Ground-state bootstrap of two coupled Kerr oscillators with three-photon driving

Bosonic modes a and b have, with no cut-off on the number of quanta,
  H = a†²a² − a†a − (a†³ + a³) + 2b†²b² − b†b − (a†b† + ab).
Bound its lowest eigenvalue E₀ on both sides.

Bounds, including derived ones, are rounded outwards (lower ones down, upper ones up). Widths and growth factors come from the printed numbers, and keep two significant digits.

H conserves a†a − b†b modulo 3. Means are taken in a ground state, averaged over all phase rotations that fix H and complex conjugation, so they are real. The equations of motion are
  [a, H] = 2a†a² − 3a†² − a − b†
  [b, H] = 4b†b² − a† − b
Stationarity, ⟨[O, H]⟩ = 0, gives
  O = ab: 2⟨a†a²b⟩ + 4⟨b†ab²⟩ − 3⟨b†a²⟩ − ⟨a†a⟩ − 2⟨ab⟩ − ⟨b†b⟩ − 1 = 0
  O = a³: 6⟨a†a⁴⟩ − 9⟨a†²a²⟩ + 3⟨a³⟩ − 3⟨b†a²⟩ − 18⟨a†a⟩ − 6 = 0
No operator lowers the ground energy, so ⟨O†[H, O]⟩ ≥ 0:
  O = a: −2⟨a†²a²⟩ + 3⟨a³⟩ + ⟨a†a⟩ + ⟨ab⟩ ≥ 0
  O = a†: 2⟨a†²a²⟩ − 3⟨a³⟩ + 3⟨a†a⟩ − ⟨ab⟩ − 1 ≥ 0
  O = b: −4⟨b†²b²⟩ + ⟨ab⟩ + ⟨b†b⟩ ≥ 0
  O = b†: 4⟨b†²b²⟩ − ⟨ab⟩ + 7⟨b†b⟩ − 1 ≥ 0
  O = a†a: 9⟨a³⟩ + ⟨ab⟩ ≥ 0
  O = a†b: 2⟨a†²b†a²b⟩ − 4⟨a†b†²ab²⟩ − 3⟨b†a³b⟩ + ⟨a†a²b⟩ + 4⟨a†b†ab⟩ − ⟨b†ab²⟩ − 4⟨b†²b²⟩ + 2⟨ab⟩ ≥ 0

For a short certificate, H equals −11.6 + Σ v†Gv, where the positive pivots of G's Gaussian elimination show that it is a sum of squares:
  v = (ab, b†b, a†a, a†b†, 1), G = [0.1666, 0.2392, 0.12477, 0, −1.127; 0.2392, 2, −0.12446, −0.2392, −1.653085; 0.12477, −0.12446, 0.2857, 0.02113, −1.39101; 0, −0.2392, 0.02113, 0.04057, 0.09217; −1.127, −1.653085, −1.39101, 0.09217, 10.14543], pivots ≈ 0.17, 1.7, 0.14, 0.0023, 0.27
    v†Gv = 0.2857a†²a² + 0.1459(a†²b†a + a†a²b) − 0.04175a†b†ab + 2b†²b² − 2.45575a†a − 1.2529(a†b† + ab) − 1.2656b†b + 10.186
  v = (a², b†a, b, a†), G = [0.7143, −0.1459, −0.2118, −1; −0.1459, 0.04175, 0, 0.2118; −0.2118, 0, 0.2656, 0.2529; −1, 0.2118, 0.2529, 1.414], pivots ≈ 0.71, 0.012, 0.046, 0.0035
    v†Gv = 0.7143a†²a² − 0.1459(a†²b†a + a†a²b) + 0.04175a†b†ab − (a†³ + a³) + 1.45575a†a + 0.2529(a†b† + ab) + 0.2656b†b + 1.414
So E₀ ≥ −11.6.

By themselves, squares O†O with O above degree 2 add nothing, since their leading terms can't cancel. They count in the rows that impose both ⟨O†O⟩ ≥ 0 and ⟨O†[H, O]⟩ ≥ 0. The table has the least and greatest ⟨H⟩ that the constraints allow, for all O up to a degree, from exactly checked semidefinite duals. The width between them is relative to 1.22, the best upper bound's gain over the best coherent state, whose energy is about −7.216.

constraints | free moments | lower | upper | width | seconds
squares only | 13 | −10.92 | none | — | 0.02
both, degree 2 | 21 | −10.92 | −1.89 | 7.4 | 0.06
both, degree 3 | 52 | −8.97 | −4.29 | 3.8 | 0.2
both, degree 4 | 93 | −8.4417 | −8.18 | 0.21 | 2
both, degree 5 | 145 | −8.43394418 | −8.341 | 0.076 | 16
both, degree 6 | 228 | −8.43394413 | −8.43394411 | 1.6×10⁻⁸ | 170

A trial state with 30 oscillator states a mode gives E₀ ≤ −8.43394408. With constraints left out at degree 4, each bound's distance from the opposite end of the best interval, [−8.43394413, −8.43394411], grows by the factor in brackets:

restriction | lower | upper
O above degree 2 only annihilates | −10.63 (×280) | −2.98 (×21)
O above degree 2 has at most one creation operator | −8.82 (×50) | −7.57 (×3.4)
no O above degree 2 mixes modes | −8.66 (×29) | −5.35 (×12)
⟨O†[H, O]⟩ ≥ 0 only to degree 3, stationarity kept | −8.451 (×2.2) | −8.04 (×1.6)
⟨O†O⟩ only to degree 3 | −8.81 (×48) | −6.50 (×7.6)

With ⟨H⟩ at most the trial state's energy, the constraints bound other means, beside uncertified values.

mean of | certified at degree 4 | an optimum with squares only
a†a | [3.402, 3.480] | 4.27
b†b | [1.024, 1.057] | 1.08
a†²a² | [12.60, 12.90] | 14.74
a†b† + ab | [3.485, 3.508] | 3.68
a†b†ab | [3.807, 3.831] | 4.98

The best coherent state, rounded to a = 1.9 and b = 0.9, gives E₀ ≤ −7.213. The ratio ⟨a†²a²⟩/⟨a†a⟩² is in [1.040, 1.115], so the quanta are bunched. The covariance of a†a and b†b is positive, in [0.12, 0.35].